The ground-state spin of Fe₁₆ as a trivalent cage of 2 quadrilaterals and 8 pentagons

All 16 sites are Fe³⁺ (s = 5/2). H = Σ J Sᵢ·Sⱼ over 24 bonds (model values, cm⁻¹):
J = 30 on the path 1–2–…–16, 1–4, 1–7, 2–9, 3–11, 5–12, 6–14, 8–15, 10–16, 13–16
Without diagonalizing, which total spin from 0 to 40 has the least energy E(S)? M is the total Sᶻ.

Bounds are rounded outwards (lower ones down, upper ones up). Differences and the percentage come from the printed bounds.

Lieb–Mattis fails on the loop 1–2–9–8–7–1, with its 5 antiferromagnetic bonds. A best collinear state turns 2, 4, 5, 7, 9, 11, 13, 15 down and frustrates 2–9, 4–5, 6–14, 10–16, for an energy −4500 + 2×750 = −3000 and |M| = 0. A matrix-product state certifies E(1) ≤ −3998.4. Any sector with a lower bound above that is out.

Split H − 180M into solvable pieces, whose minima add up to a lower bound. S(A) sums the spins on the sites A, and a ⊗ b → c gives the sizes of two spins and of their sum. M′ is a piece's own M:
  30 S₁·S₇ − 60M′ is least at 5/2 ⊗ 5/2 → 1: 30×(−7.75) − 60×1 = −292.5; likewise S₂·S₉, S₃·S₁₁, S₄·S₅, S₆·S₁₄, S₈·S₁₅, S₁₀·S₁₆ and S₁₂·S₁₃
  30 S₅·S₆ − 60M′ is least at 5/2 ⊗ 5/2 → 1: 30×(−7.75) − 60×1 = −292.5; likewise S₅·S₁₂, S₆·S₇, S₇·S₈, S₈·S₉, S₉·S₁₀, S₁₀·S₁₁ and S₁₁·S₁₂
  30 S(1,3)·S(2,4) − 120M′ is least at 5 ⊗ 5 → 3: 30×(−24) − 120×3 = −1080; likewise S(13,15)·S(14,16)
The pieces' fields total 120 + 60 = 180 on 1, 2, 3, 4, 13, 14, 15, 16; 3×60 = 180 on 5…12. The sum is −8×292.5 − 8×292.5 − 2×1080 = −6840, so at M = S, E(S) ≥ −6840 + 180S. That reaches −3998.4 at S ≈ 15.79, and excludes S ≥ 16.

A moment bound minimizes ⟨H⟩ requiring only ⟨O†O⟩ ≥ 0 for spin polynomials O of a given degree (at degree 3, scalars and vectors on connected sites), and that S² acts as S(S+1) in the moments used. Optimality adds two facts about a sector's lowest state: ⟨[H, Sᵢ·Sⱼ×Sₖ]⟩ = 0, and ⟨[O, [H, O]]⟩ ≥ 0 for O = Σ c Sᵢ·Sⱼ. Certified bounds on E(S) (costs are for S = 1), with a dash where one wasn't run:
S | multiplets | degree 1 (13 moments, <0.1 s) ≥ | degree 2 (529, 1 s) ≥ | + optimality (529, 1 s) ≥ | + degree 3 (1759, 5 s) ≥ | trial ≤
0 | 1.7×10⁹ | −4908.0 | −4084.4 | −4069.4 | −4039.4 | −3992.4
1 | 4.9×10⁹ | −4898.0 | −4075.1 | −4060.0 | −4030.1 | −3998.4
2 | 7.9×10⁹ | −4878.0 | −4055.5 | −4040.2 | −4010.4 | −3970.7
3 | 1.0×10¹⁰ | −4848.0 | −4025.8 | −4010.2 | −3980.2 | –
4 | 1.2×10¹⁰ | −4808.0 | −3985.9 | – | – | –
5 | 1.4×10¹⁰ | −4758.0 | −3935.9 | – | – | –
6 | 1.4×10¹⁰ | −4698.0 | −3875.7 | – | – | –
7 | 1.4×10¹⁰ | −4628.0 | −3805.4 | – | – | –
8 | 1.4×10¹⁰ | −4548.0 | −3724.8 | – | – | –
9 | 1.3×10¹⁰ | −4458.0 | −3633.9 | – | – | –
10 | 1.1×10¹⁰ | −4358.0 | −3532.7 | – | – | –
11 | 1.0×10¹⁰ | −4248.0 | −3420.7 | – | – | –
12 | 8.5×10⁹ | −4128.0 | −3297.7 | – | – | –
13 | 7.0×10⁹ | −3998.0 | −3163.1 | – | – | –
14 | 5.6×10⁹ | −3858.0 | – | – | – | –
15 | 4.3×10⁹ | −3708.0 | – | – | – | –
The spins not listed are already excluded.

Degree 1 removes S = 13, 14 and 15; degree 2 removes S = 4 to 12; optimality removes none; degree 3 removes S = 3. E(1) is enclosed to 31.7 cm⁻¹ (0.79% of 3998.4). The bounds don't decide among S = 0, 1 and 2. The trial energy for S = 0 is 6 cm⁻¹ above that for 1, and E(0) is enclosed to 47.

Uncertified mean ⟨Sᶻᵢ⟩ at M = S = 1 in the last relaxation (trial state in brackets): 0.06 (0.04) on {1,2,3,4,13,14,15,16}, 0.06 (0.09) on {5…12}. Over all sites they add up to M, apart from rounding.